Forces and potentials from energy bounds for ¹Σg⁺, ³Σu⁺ and ¹Σu⁺ in BH₂⁵⁺ (line, R = 1 bohr)

Two electrons move in the continuum around fixed nuclei: H(1), B and H(2) lie on a line in that order, with spacing R, where R = 1. In atomic units Ĥ = h₁ + h₂ + 1/r₁₂, with h = −∇²/2 − 1/r_H(1) − 5/r_B − 1/r_H(2). Energies omit the nuclear repulsion, 2·5/1 + 1/2 = 10.5. The point group is D∞h, of whose rotations about the z axis only multiples of 45° are used to sort the states. In each of the sectors ¹Σg⁺ (totally symmetric), ³Σu⁺ (transforming like z) and ¹Σu⁺, the levels are E₀ ≤ E₁ ≤ …, with each multiplet counted once. What does an enclosure of E₀ prove about the exact state?

Bounds are rounded outwards (lower ones and ρ down, upper ones up), and the factor 2λ + 2c − s is rounded up. Relative widths come from the printed numbers.

Certified lower bounds on the levels of h include −14.502 (1σg), −5.458 (1σu), −4.959 (2σg), −2.980 (3σg) and −2.543 (2σu). Their sums bound the levels of Ĥ, as the repulsion is positive. Bazley's projection, 1/r₁₂ ≥ (Q r₁₂ Q)⁻¹ with Q spanned by the pairs of 27 orbitals, restores part of it:

sector | some low configurations without repulsion | Bazley's E₀ ≥ | Bazley's E₁ ≥
¹Σg⁺ | (1σg)² −29.004, 1σg 2σg −19.461, 1σg 3σg −17.482 | −26.266 | −18.315
³Σu⁺ | 1σg 1σu −19.960, 1σg 2σu −17.045 | −18.833 | −16.602
¹Σu⁺ | 1σg 1σu −19.960, 1σg 2σu −17.045 | −18.722 | −16.602

A normalized ψ of K correlated Gaussians has λ = ⟨Ĥ⟩ and r = (Ĥ − λ)ψ. Even with half its kinetic energy, h is certified to stay above −29. So with T the electrons' kinetic energy and any s > 0, Ĥ + c ≥ (T + s)/2 for c = 58 + s/2. Given ρ ≤ E₁ and μ ≥ ⟨r|(Ĥ + c)⁻¹|r⟩, the weighted Temple inequality bounds λ − E₀ by ε = μ(ρ + c)/(ρ − λ). Where Bazley's bound on E₀ is closer, ε is the distance to that. The part χ of ψ orthogonal to the exact state lies above ρ and has ⟨χ|Ĥ − E₀|χ⟩ ≤ ε, so ‖χ‖² ≤ b = ε/(ρ − λ) and ⟨χ|T|χ⟩ ≤ τ = 2ε + (2λ + 2c − s)b. By hydrogen's inequality ⟨χ|1/r|χ⟩ ≤ ‖χ‖‖∇χ‖, its 1/r₁₂ is at most √(bτ), and its Σ1/r over both electrons twice that. For an operator A ≥ 0, √⟨A⟩ obeys the triangle inequality, so the exact mean lies between the two values (√⟨ψ|A|ψ⟩ ± √⟨χ|A|χ⟩)², once the larger is divided by 1 − b. Each step is rounded outwards, with μ covering the rounding of λ, and each ± has one more unit in its last digit for the rounding of the root before it.

¹Σg⁺ has ρ = −18.315, s = 20 and c = 68. Some smaller bases give:

K | λ | μ | ε | b | τ | √(T in ψ) ± √τ | exact T
16 | −26.0328 | 0.00382 | 0.0246 | 0.00319 | 0.254 | 4.694 ± 0.505 | [17.5, 27.2]
32 | −26.03479 | 0.000279 | 0.00180 | 0.000234 | 0.0186 | 4.693 ± 0.138 | [20.7, 23.4]
64 | −26.0348937 | 1.22×10⁻⁵ | 0.0000786 | 1.02×10⁻⁵ | 0.000810 | 4.6932 ± 0.0286 | [21.75, 22.30]

At K = 128 (24 s), λ = −26.03489787 and μ = 1.36×10⁻⁶. Rounding up, ε = 0.00000876, b = 0.00000876/7.71989787 = 1.14×10⁻⁶, τ = 2·0.00000876 + 63.94·1.14×10⁻⁶ = 9.05×10⁻⁵ and √(bτ) = 1.02×10⁻⁵.

A | mean in ψ | its root ± √(bound in χ) | exact mean | relative width
T | 22.025935 | 4.69318 ± 0.00953 | [21.93, 22.12] | 0.86%
1/r₁₂ | 2.813686 | 1.67740 ± 0.00321 | [2.802, 2.825] | 0.82%
Σ1/r_H(1) | 2.005594 | 1.41619 ± 0.00453 | [1.992, 2.019] | 1.3%
Σ1/r_B | 9.372666 | 3.06148 ± 0.00453 | [9.344, 9.401] | 0.61%

³Σu⁺ has ρ = −16.602, s = 20 and c = 68. Some smaller bases give:

K | λ | μ | ε | b | τ | √(T in ψ) ± √τ | exact T
16 | −18.814 | 0.00796 | 0.019 | 0.00859 | 0.712 | 3.917 ± 0.845 | [9, 23]
32 | −18.8178 | 0.000879 | 0.0152 | 0.00686 | 0.569 | 3.918 ± 0.756 | [9, 22]
64 | −18.81824 | 6.40×10⁻⁵ | 0.00149 | 0.000673 | 0.0558 | 3.918 ± 0.238 | [13.5, 17.3]

At K = 128 (24 s), λ = −18.818269 and μ = 6.73×10⁻⁶. Rounding up, ε = 0.000157, b = 0.000157/2.216269 = 7.09×10⁻⁵, τ = 2·0.000157 + 78.37·7.09×10⁻⁵ = 0.00588 and √(bτ) = 0.000646.

A | mean in ψ | its root ± √(bound in χ) | exact mean | relative width
T | 15.34807 | 3.9177 ± 0.0768 | [14.7, 16.0] | 8.5%
1/r₁₂ | 1.09288 | 1.0454 ± 0.0256 | [1.03, 1.15] | 11%
Σ1/r_H(1) | 2.22779 | 1.4926 ± 0.0361 | [2.12, 2.34] | 9.9%
Σ1/r_B | 6.16073 | 2.4821 ± 0.0361 | [5.98, 6.35] | 6.0%

¹Σu⁺ has ρ = −16.602, s = 20 and c = 68. Some smaller bases give:

K | λ | μ | ε | b | τ | √(T in ψ) ± √τ | exact T
16 | −18.679 | 0.00932 | 0.043 | 0.0208 | 1.73 | 3.92 ± 1.33 | [6, 29]
32 | −18.6839 | 0.00103 | 0.0255 | 0.0123 | 1.02 | 3.92 ± 1.02 | [8, 25]
64 | −18.68437 | 7.93×10⁻⁵ | 0.00196 | 0.000942 | 0.0780 | 3.921 ± 0.281 | [13.2, 17.7]

At K = 128 (24 s), λ = −18.684403 and μ = 9.67×10⁻⁶. Rounding up, ε = 0.000239, b = 0.000239/2.082403 = 0.000115, τ = 2·0.000239 + 78.64·0.000115 = 0.00953 and √(bτ) = 0.00105.

A | mean in ψ | its root ± √(bound in χ) | exact mean | relative width
T | 15.37540 | 3.9211 ± 0.0978 | [14.6, 16.2] | 10%
1/r₁₂ | 1.17574 | 1.0843 ± 0.0326 | [1.10, 1.25] | 13%
Σ1/r_H(1) | 2.21896 | 1.4896 ± 0.0460 | [2.08, 2.36] | 13%
Σ1/r_B | 6.15952 | 2.4818 ± 0.0460 | [5.93, 6.40] | 7.6%

The total energy E is E₀ ∈ [λ − ε, λ] plus the centres' own 10.5. The virial theorem gives the force on a uniform stretch, −R dE/dR = E + ⟨T⟩:

state | E | E + ⟨T⟩ | dE/dR | the frame tends to
¹Σg⁺ | [−15.5350, −15.5348] | [6.3950, 6.5852] | [−6.59, −6.39] | expand
³Σu⁺ | [−8.3185, −8.3182] | [6.3815, 7.6818] | [−7.7, −6.3] | expand
¹Σu⁺ | [−8.1847, −8.1844] | [6.4153, 8.0156] | [−8.1, −6.4] | expand

The exact means are ordered (with overlapping ones in braces) as follows.
T: {¹Σu⁺, ³Σu⁺} < ¹Σg⁺
1/r₁₂: {³Σu⁺, ¹Σu⁺} < ¹Σg⁺
Σ1/r_H(1): ¹Σg⁺ < {¹Σu⁺, ³Σu⁺}
Σ1/r_B: {¹Σu⁺, ³Σu⁺} < ¹Σg⁺